Choosing operators to bound an observable: the out-of-plane π electrons of the radical cation of methyl isocyanate

C₂H₃NO⁺, the radical cation of methyl isocyanate (SMILES CN=C=O, with its heavy atoms numbered from the left). Bond lengths in Å: N–C3 1.21; C3–O 1.14. We keep 3 electrons in 3 localized ROHF/6-31G* orbitals of the doublet, and freeze the other 26. Filled in the mean field: 1 = π(C3–O). Half filled: 2 = p(N) − p(O). Empty: 3 = π*(N–C3–O).

Let a_p and b_p remove an up and a down electron from orbital p, and E_pq = a_p†a_q + b_p†b_q. Then H = Σ h_pq E_pq + ½ Σ (pq|rs) (E_pq E_rs − δ_qr E_ps) is defined by these rounded integrals, with h_pq = h_qp and (pq|rs) = (qp|rs) = (rs|pq). Any others are set to zero. That can drop small repulsion integrals, apart from their mean field, which we add to h. With that and the rounding, this H is only a model of the active space. Energies are in millihartree.
h11 = −1791, h22 = −1365, h33 = −1212, h12 = 32, h13 = −12, h23 = 137
(11|11) = 591, (11|22) = 326, (11|33) = 506, (22|22) = 499, (22|33) = 404, (33|33) = 531
(12|12) = 66, (13|13) = 124, (23|23) = 91
(11|12) = −87, (11|13) = 49, (11|23) = −101, (22|12) = 56, (22|13) = −10, (22|23) = 84, (33|12) = −10, (33|13) = −32, (33|23) = −41
(12|13) = −65, (12|23) = 54, (13|23) = −15

E₀ is the lowest energy of this finite-basis H for 3 electrons with total spin 1/2. ⟨H⟩ is linear in the moments γ_pq = ⟨E_pq⟩ and Γ(pq|rs) = ⟨E_pq E_rs⟩ − δ_qr γ_ps, the spin-free one- and two-electron reduced density matrices (RDMs). As H is real, we can take the state to be real, with γ_pq = γ_qp and Γ(pq|rs) = Γ(rs|pq) = Γ(qp|sr). Minimizing ⟨H⟩ over all values of the moments that meet a chosen set of necessary conditions is a semidefinite program, and gives a lower bound (the variational 2-RDM method, or bootstrap).

Our operators are the excitations E_pq, the triplet excitations M_pq = √6 b_p†a_q, the singlet pairs S_pq = b_q a_p + b_p a_q, the triplet pairs T_pq = √6 a_q a_p, the hole pairs S† and T†, and c_p = √2 a_p and c†. The square roots only clear fractions. Averaging a state over all directions of its spin leaves γ and Γ unchanged, so we always do so, for trial states too. Then γ and Γ determine the averages of our operators' products. Normal ordering gives
⟨E_pq†E_rs⟩ = δ_pr γ_qs + Γ(qp|rs)
⟨M_pq†M_rs⟩ = 3δ_pr γ_qs − Γ(qp|rs) − 2Γ(qs|rp)
⟨S_pq†S_rs⟩ = Γ(pr|qs) + Γ(ps|qr)

The N-representability conditions that we impose are:
- Sum rules, two for the number of electrons and one for the total spin: Σ γ_pp = 3, Σ_r Γ(pq|rr) = 2γ_pq and Σ Γ(pq|qp) = 0.
- Box bounds: 0 ≤ γ_pp ≤ 2, 0 ≤ Γ(pp|qq) ≤ 4, and any other γ is within ±1 and Γ within ±2.
- ⟨A†A⟩ ≥ 0 for each single operator A above.
- The square O†O has ⟨O†O⟩ ≥ 0 for every real combination O of the operators in a chosen basis, so that their moment matrix ⟨A†B⟩ is positive semidefinite. It has a block for each type of operator, and the constant 1 counts as type E. Complete blocks give the P (S, T), Q (S†, T†) and G (E, M) conditions.

This H is small enough to diagonalize, so we do that first. To make a trial state, we take the main kets of the exact lowest state, and optimize and round their amplitudes. This trial state, which we don't normalize, gives an upper bound. In its kets, pq creates the singlet pair a_p†b_q† + a_q†b_p†, pp creates a_p†b_p†, and a lone p creates a_p†.
ψ = 200|11 2⟩ − 24|33 2⟩ + 23|23 1⟩ − 20|22 1⟩ − 15|22 3⟩ + 8|13 2⟩
Its energy is U ≈ −3798.679, and its correlation energy, counted from its first ket, is 29. The orbitals hold 1.93, 1.01 and 0.05 electrons, each rounded separately. By the gap we mean U minus the lower bound, and by a gain or loss a rise or fall of the lower bound. We also solve with complete blocks beforehand, and use that bound and E₀ to judge our progress and decide when to stop.

We want to bound X = Γ(13|13) in the lowest state with this number and spin. It is twice the amplitude for moving a pair between orbitals 1 and 3, and is −0.228 in ψ. That lowest state has ⟨H⟩ ≤ U, so we add that to the conditions, and find the least and the greatest X that they allow. We start from 9 operators, and add 3 by a greedy search for the energy's bound. That gives this basis:
Complete blocks: S†, T†
Block S: S22, S23, S33

We first find the interval that complete blocks allow, so that we can stop if ours gets nearly as narrow. At each step we look for single operators or groups of up to three that would rule out the solution at either end, and shortlist them by cheap estimates that use ψ. We try each candidate by solving for both ends again, and keep the one that narrows the interval most per operator. Those that we show or work through are picked afterwards: the winner, the best for each end and for the energy, and a sample that favours the better ones. We give each with the lowest eigenvalue that its block would have at each end's solution, and with what it would gain for the energy's own lower bound. The ends are rounded outwards, and their rises and falls follow from the rounded ends. Choices are made before rounding, and ties or very near ties are broken arbitrarily. Gains, losses and computed bounds follow from the rounded gaps, so a very small gain or loss shows as zero. Moments, matrix entries, weights and other diagnostics are each rounded from unrounded values, so they can disagree in the last digits, or show as zero when small. Numbers are computed in floating point unless they are called proved. Proved bounds are also rounded outwards, and the proof rounds U up. By the minimizer we mean the optimal moments, taken near their analytic centre if they aren't unique.

Step 1. Now −0.648 ≤ X ≤ −0.090, and the gap is 16.23. We try 11 candidates, and show 6.
The solution with the least X has Γ(13|13) = −0.65 (−0.23 in ψ; coefficient 124 in ⟨H⟩, counting every term with this moment), Γ(11|11) = 1.75 and Γ(33|33) = 0.05. For O = S33 + 0.3 S11,
⟨O†O⟩ = 2Γ(33|33) + 0.18Γ(11|11) + 1.2Γ(13|13) = 0.10 + 0.32 − 0.78 = −0.36, against 0.12 in ψ.
add | eigenvalue at the least X | at the greatest | rise of the least X | fall of the greatest | gain for the energy
E21, E23 | −0.064 | −0.046 | 0.039 | 0.017 | 2.45
M11, M13 | −0.18 | 0.054 | 0.050 | 0.000 | 0.50
M13, M31 | −0.26 | 0.088 | 0.094 | 0.000 | 0.56
S11 | −0.39 | −0.017 | 0.108 | 0.005 | 1.94
S12 | −0.073 | −0.078 | 0.013 | 0.016 | 1.58
S13 | −0.35 | −0.044 | 0.032 | 0.000 | 0.53
We keep S11, which takes a singlet pair from π(C3–O).

Step 2. Now −0.540 ≤ X ≤ −0.095, and the gap is 14.29. We try 9 candidates, and show 6.
The solution with the least X has Γ(12|23) = −0.34 (−0.18 in ψ; coefficient 108 in ⟨H⟩), Γ(23|32) = −0.10 (0.00 in ψ; coefficient 91 in ⟨H⟩), Γ(13|22) = −0.07 (−0.02 in ψ; coefficient −20 in ⟨H⟩), Γ(11|22) = 1.83, Γ(12|21) = −0.91 and Γ(22|33) = 0.16. For O = S23 + 0.4 S12,
⟨O†O⟩ = [Γ(22|33) + Γ(23|32)] + 0.16[Γ(11|22) + Γ(12|21)] + 0.8[Γ(12|23) + Γ(13|22)] = 0.060 + 0.147 − 0.328 = −0.121, against 0.058 in ψ.
add | at the least | at the greatest | rise | fall | energy
E21, E23 | −0.18 | −0.043 | 0.096 | 0.018 | 7.28
M13, M31, M33 | −0.27 | −0.019 | 0.044 | 0.002 | 1.02
M23, M33 | −0.018 | −0.0070 | 0.006 | 0.000 | 0.00
M31, M33 | −0.016 | −0.013 | 0.005 | 0.001 | 0.00
S12 | −0.13 | −0.077 | 0.061 | 0.024 | 5.10
S13 | −0.26 | −0.021 | 0.052 | 0.010 | 2.10
We keep S12, which takes a singlet pair from π(C3–O) and p(N) − p(O).

Step 3. Now −0.479 ≤ X ≤ −0.119, and the gap is 9.19. We try 8 candidates, and show 6.
The solution with the least X has Γ(13|33) = −0.14 (0.00 in ψ; coefficient −64 in ⟨H⟩), Γ(13|13) = −0.48 (−0.23 in ψ; coefficient 124 in ⟨H⟩), Γ(11|13) = −0.21 (−0.03 in ψ; coefficient 98 in ⟨H⟩), Γ(11|11) = 1.86, Γ(11|33) = 0, Γ(13|31) = 0 and Γ(33|33) = 0.12. For O = S13 + 0.9 S33 + 0.3 S11,
⟨O†O⟩ = [Γ(11|33) + Γ(13|31)] + 1.62Γ(33|33) + 0.18Γ(11|11) + 3.6Γ(13|33) + 1.2Γ(11|13) + 1.08Γ(13|13) = 0.00 + 0.19 + 0.33 − 0.50 − 0.25 − 0.52 = −0.75, against 0.12 in ψ.
add | at the least | at the greatest | rise | fall | energy
E11, E13, E22 | −0.060 | −0.049 | 0.028 | 0.014 | 2.72
E13, E31, E33 | −0.14 | −0.068 | 0.052 | 0.017 | 3.54
E13, E33 | 0.029 | −0.054 | 0.000 | 0.009 | 0.29
M13, M23, M33 | −0.30 | −0.24 | 0.047 | 0.015 | 3.39
M13, M33 | −0.29 | −0.21 | 0.042 | 0.009 | 2.39
S13 | −0.41 | −0.20 | 0.088 | 0.041 | 5.78
We keep S13, which takes a singlet pair from π(C3–O) and π*(N–C3–O).

Step 4. Now −0.391 ≤ X ≤ −0.160, and the gap is 3.41. We try 5 candidates.
The solution with the least X has Γ(23|32) = −0.038 (−0.004 in ψ; coefficient 91 in ⟨H⟩). For A = E23, B = E21 and C = E31,
⟨A†A⟩ = γ33 + Γ(23|32) = 0.050377
⟨A†B⟩ = γ13 + Γ(12|23) = −0.21631, ⟨B†B⟩ = γ11 + Γ(12|21) = 0.9386
⟨A†C⟩ = Γ(13|23) = −0.0374, ⟨B†C⟩ = Γ(12|31) = 0.0154, ⟨C†C⟩ = γ11 + Γ(13|31) = 1.90
So O = A + 0.23B + 0.02C has ⟨O†O⟩ = −0.000068, against 0.0087 in ψ.
add | at the least | at the greatest | rise | fall | energy
E21, E22, E23 | 0.0005 | −0.000093 | 0.000 | 0.000 | 0.00
E21, E23, E31 | −0.000074 | 0.0001 | 0.000 | 0.000 | 0.01
E21, E23, E33 | 0.0001 | −0.00033 | 0.000 | 0.000 | 0.11
M11, M21 | −0.0041 | 0.028 | 0.001 | 0.000 | 0.01
M13, M22, M31 | −0.014 | 0.017 | 0.007 | 0.000 | 0.00
We keep M13, M22 and M31.

Step 5. Now −0.384 ≤ X ≤ −0.160, and the gap is 3.41. We try 11 candidates, and show 5.
The solution with the least X has Γ(13|13) = −0.38 (−0.23 in ψ; coefficient 124 in ⟨H⟩). For A = M13, B = M31, C = M21 and D = M22,
⟨A†A⟩ = 3γ33 − 2Γ(11|33) − Γ(13|31) = 0.266
⟨A†B⟩ = −3Γ(13|13) = 1.150, ⟨B†B⟩ = 3γ11 − 2Γ(11|33) − Γ(13|31) = 5.68
⟨A†C⟩ = −3Γ(12|13) = −0.27, ⟨B†C⟩ = −2Γ(11|23) − Γ(12|31) = 0.04, ⟨C†C⟩ = 3γ11 − 2Γ(11|22) − Γ(12|21) = 2.84
⟨A†D⟩ = −2Γ(12|23) − Γ(13|22) = 0.39, ⟨B†D⟩ = −2Γ(12|23) − Γ(13|22) = 0.39, ⟨C†D⟩ = 3γ12 − 3Γ(12|22) = 0.00, ⟨D†D⟩ = 3γ22 − 3Γ(22|22) = 2.96
So O = A − 0.2B + 0.1C − 0.1D has ⟨O†O⟩ = −0.027, against 0.049 in ψ.
add | at the least | at the greatest | rise | fall | energy
E21, E23, E31 | −0.000069 | 0.0001 | 0.000 | 0.000 | 0.01
M11, M12, M21 | −0.034 | −0.0057 | 0.069 | 0.012 | 2.07
M12, M21, M32 | −0.031 | −0.0054 | 0.068 | 0.014 | 2.09
M21 | −0.026 | −0.0033 | 0.058 | 0.009 | 1.78
M33 | −0.00086 | 0.016 | 0.001 | 0.000 | 0.00
We keep M21, which moves an electron from π(C3–O) to p(N) − p(O) and flips its spin.

Step 6. Now −0.326 ≤ X ≤ −0.169, and the gap is 1.629. We try 9 candidates, and show 6.
add | at the least | at the greatest | rise | fall | energy
M11, M12, M32 | −0.0070 | −0.0038 | 0.011 | 0.006 | 0.339
M12 | −0.0049 | −0.0016 | 0.010 | 0.003 | 0.266
M12, M23, M32 | −0.011 | −0.0022 | 0.013 | 0.006 | 0.379
M23 | −0.0041 | −0.00027 | 0.005 | 0.000 | 0.092
M23, M32 | −0.0090 | −0.00033 | 0.005 | 0.000 | 0.092
M32 | −0.0045 | −0.000053 | 0.003 | 0.000 | 0.042
We keep M12, which moves an electron from p(N) − p(O) to π(C3–O) and flips its spin.

Step 7. Now −0.3157 ≤ X ≤ −0.1720, and the gap is 1.363. We try 6 candidates, and show 4.
add | at the least | at the greatest | rise | fall | energy
M11, M32 | −0.00077 | −0.0051 | 0.0013 | 0.0039 | 0.073
M23 | −0.0011 | −0.000016 | 0.0016 | 0.0000 | 0.011
M32 | −0.000037 | −0.0020 | 0.0000 | 0.0028 | 0.040
M32, M33 | −0.0012 | −0.0020 | 0.0009 | 0.0028 | 0.042
We keep M32, which moves an electron from p(N) − p(O) to π*(N–C3–O) and flips its spin.

We have added 9 operators. We stop here, because little is left to gain in this way. A greedy search for the energy's bound, in which we allow larger groups, would have added E13, E21, E23, E31, E33, S11, S12 and S13 instead. It takes one more step, which we undo because it gains less per operator than this search's threshold for a last step, about 1.5% of the gap. For X the threshold was 0.4% of the interval's width, so the comparison isn't on equal terms.
basis | least X | greatest X | energy's gap
chosen for X | −0.316 | −0.174 | 1.323
chosen for the energy | −0.390 | −0.161 | 3.27
complete | −0.309 | −0.178 | 1.171

For a proof, we bound H + fX from below with our basis, where 1/|f| is about the multiplier of the energy condition at each end. The certificates, rounded to rational numbers and verified in exact arithmetic, prove that in every state with this number and spin:
⟨H⟩ + 38X ≥ −3810.68, so ⟨H⟩ ≤ −3798.67 gives X ≥ −0.317.
⟨H⟩ − 37X ≥ −3792.21, so ⟨H⟩ ≤ −3798.67 gives X ≤ −0.174.
So we have proved −0.317 ≤ X ≤ −0.174 in the lowest state of this H with this number and spin. The exact state from our earlier diagonalization has X ≈ −0.223.